Handy–Bessis bounds for a superconducting island with Josephson energy −25 cos φ + 4 sin 2φ

A superconducting island has H = 4n² + V in units of its charging energy e²/2C, with V = −25 cos φ + 4 sin 2φ. The phase φ has period 2π, and n = −i d/dφ counts Cooper pairs, with no cut-off. V has a local minimum of −26.2 at φ ≈ −0.276; a local maximum of 26.2 at φ ≈ −2.87. Bound the lowest level, E₀.

Bounds, including derived ones, are rounded outwards (lower ones down, upper ones up). Widths come from the printed numbers.

The lowest state has no node, so cₜ = ∫ψ cos tφ dφ and sₜ = ∫ψ sin tφ dφ are the moments of a positive measure. For a test function h, (H − E)h = R with
  R = −4h″ + (−25 cos φ + 4 sin 2φ − E)h.
At E = E₀, ∫Rψ dφ = 0. Taking h = cos tφ and sin tφ gives
  −12.5cₜ₊₁ + [4t² − E]cₜ − 12.5cₜ₋₁ + 2sₜ₊₂ − 2sₜ₋₂ = 0
  −2cₜ₊₂ + 2cₜ₋₂ − 12.5sₜ₊₁ + [4t² − E]sₜ − 12.5sₜ₋₁ = 0
With c₀ = 1, in terms of E, c₁, s₁ and c₂,
  s₂ = 0.25E + 6.25c₁
  c₃ = (−25E − 609c₁ + 32s₁ − 8Es₁)/16
  s₃ = 6.25 − 2c₁ + 0.5Ec₁ − s₁ + 6.25c₂
  c₄ = (−609 + 32E − 2E² + 1000c₁ − 100Ec₁ − 625c₂)/16
  s₄ = (−625E − 14825c₁ + 800s₁ − 200Es₁ − 512c₂ + 32Ec₂)/64

Their Toeplitz matrix must be positive. Where that fails, some h has R > 0, which the integral above forbids at E₀. At E = −21,
  h = 2.8 + 0.5 sin φ + cos 2φ − sin 2φ
  h″ = −0.5 sin φ − 4 cos 2φ + 4 sin 2φ
  R = 56.8 − 81.5 cos φ + 25 sin φ + 37 cos 2φ − 32.05 sin 2φ − 13.5 cos 3φ + 12.5 sin 3φ + 2 cos 4φ + 2 sin 4φ
R is positive, with minimum 0.22 at φ ≈ −0.158. As h > 0 too, the local energy E + R/h exceeds E, and E₀ > −21 (Barta).
At E = −18.8,
  h = 206.8 + 250 cos φ − 39.6 sin φ + 110 cos 2φ − 58 sin 2φ + 24 cos 3φ − 14 sin 3φ + cos 4φ − 10 sin 4φ
  h″ = −250 cos φ + 39.6 sin φ − 440 cos 2φ + 232 sin 2φ − 216 cos 3φ + 126 sin 3φ − 16 cos 4φ + 160 sin 4φ
  R = 646.84 − 952.2 cos φ + 274.12 sin φ + 383 cos 2φ − 523.2 sin 2φ + 6.9 cos 3φ + 582.8 sin 3φ − 101.2 cos 4φ − 433 sin 4φ + 15.5 cos 5φ + 173 sin 5φ + 20 cos 6φ + 2 sin 6φ
R is positive, with minimum 0.39 at φ ≈ −0.218. Also h > 0, so E₀ > −18.8.
At E = −12,
  h = −3 cos φ − cos 2φ + 0.4 sin 2φ
  h″ = 3 cos φ + 4 cos 2φ − 1.6 sin 2φ
  R = 38.3 − 35.5 cos φ − 11 sin φ + 9.5 cos 2φ + 11.2 sin 2φ + 12.5 cos 3φ − 11 sin 3φ − 0.8 cos 4φ − 2 sin 4φ
R is positive, with minimum 0.76 at φ ≈ 0.760. Here h changes sign at φ ≈ −1.33 and 1.22. Kept only where h < 0, so that hR < 0, the test function is a trial state of energy below E, so E₀ < −12.
At E = −18.45,
  h = −326 − 600 cos φ + 80 sin φ − 190 cos 2φ + 110 sin 2φ − 60 cos 3φ + 30 sin 3φ − cos 4φ + 20 sin 4φ
  h″ = 600 cos φ − 80 sin φ + 760 cos 2φ − 440 sin 2φ + 540 cos 3φ − 270 sin 3φ + 16 cos 4φ − 320 sin 4φ
  R = 1705.3 − 2725 cos φ − 659 sin φ + 1744.5 cos 2φ + 1112.5 sin 2φ − 1039.5 cos 3φ − 1191.5 sin 3φ + 447.55 cos 4φ + 894 sin 4φ − 47.5 cos 5φ − 370 sin 5φ − 40 cos 6φ − 2 sin 6φ
R is positive, with minimum 9.9 at φ ≈ −0.682. Here h changes sign at φ ≈ −2.03 and 2.09, so E₀ < −18.45.
The table has the best bounds found as more moments are used, each with an exactly checked h. Diagonalization guides the search for E. The interval's width is relative to the first excitation energy, E₁ − E₀ ≈ 13.7.

moments up to | matrix size | E₀ | width | seconds
harmonic 2 | 3 | [−26.2, 26.5] | 3.8 | 0.03
harmonic 4 | 5 | [−20.5, −14.2] | 0.46 | 0.03
harmonic 6 | 7 | [−18.78, −18.50] | 0.020 | 0.04
harmonic 8 | 9 | [−18.6485, −18.6423] | 4.5×10⁻⁴ | 0.06
harmonic 10 | 11 | [−18.645334, −18.645259] | 5.5×10⁻⁶ | 0.09
harmonic 12 | 13 | [−18.6452959, −18.6452953] | 4.4×10⁻⁸ | 0.1

E₀ is concave in the coefficient of sin 2φ in V, with slope ⟨sin 2φ⟩. The same method gives E₀ ≥ −18.540275 at 3.5 and E₀ ≥ −18.762978 at 4.5. The chords to E₀ ≤ −18.6452953 at 4 put ⟨sin 2φ⟩ in [−0.236, −0.210], and diagonalization gives −0.223.

Let E* be the lowest level for V = −12.5 cos φ + 4 sin 2φ. With test functions h,
  R = −4h″ + (−12.5 cos φ + 4 sin 2φ − E)h
  −6.25cₜ₊₁ + [4t² − E]cₜ − 6.25cₜ₋₁ + 2sₜ₊₂ − 2sₜ₋₂ = 0
  −2cₜ₊₂ + 2cₜ₋₂ − 6.25sₜ₊₁ + [4t² − E]sₜ − 6.25sₜ₋₁ = 0
  s₂ = 0.25E + 3.125c₁
  c₃ = (−50E − 561c₁ + 128s₁ − 32Es₁)/64
  s₃ = 3.125 − 2c₁ + 0.5Ec₁ − s₁ + 3.125c₂
At E = −10.5,
  h = 6.3 + 3 cos φ + cos 2φ − 2 sin 2φ
  h″ = −3 cos φ − 4 cos 2φ + 8 sin 2φ
  R = 43.4 − 41.5 cos φ + 18.5 sin φ + 7.75 cos 2φ − 27.8 sin 2φ − 6.25 cos 3φ + 18.5 sin 3φ + 4 cos 4φ + 2 sin 4φ
R is positive, with minimum 1.5 at φ ≈ −0.344. Also h > 0, so E* > −10.5.
At E = −4,
  h = −1 − 5 cos φ − cos 2φ + sin 2φ
  h″ = 5 cos φ + 4 cos 2φ − 4 sin 2φ
  R = 29.25 − 21.25 cos φ − 16.25 sin φ + 11.25 cos 2φ + 16 sin 2φ + 6.25 cos 3φ − 16.25 sin 3φ − 2 cos 4φ − 2 sin 4φ
R is positive, with minimum 2.5 at φ ≈ −1.24. Here h changes sign at φ ≈ ±1.57, so E* < −4.
Moments up to harmonic 12 put E* in [−8.3568245, −8.3568241], and E* − E₀ in [10.2884708, 10.2884718].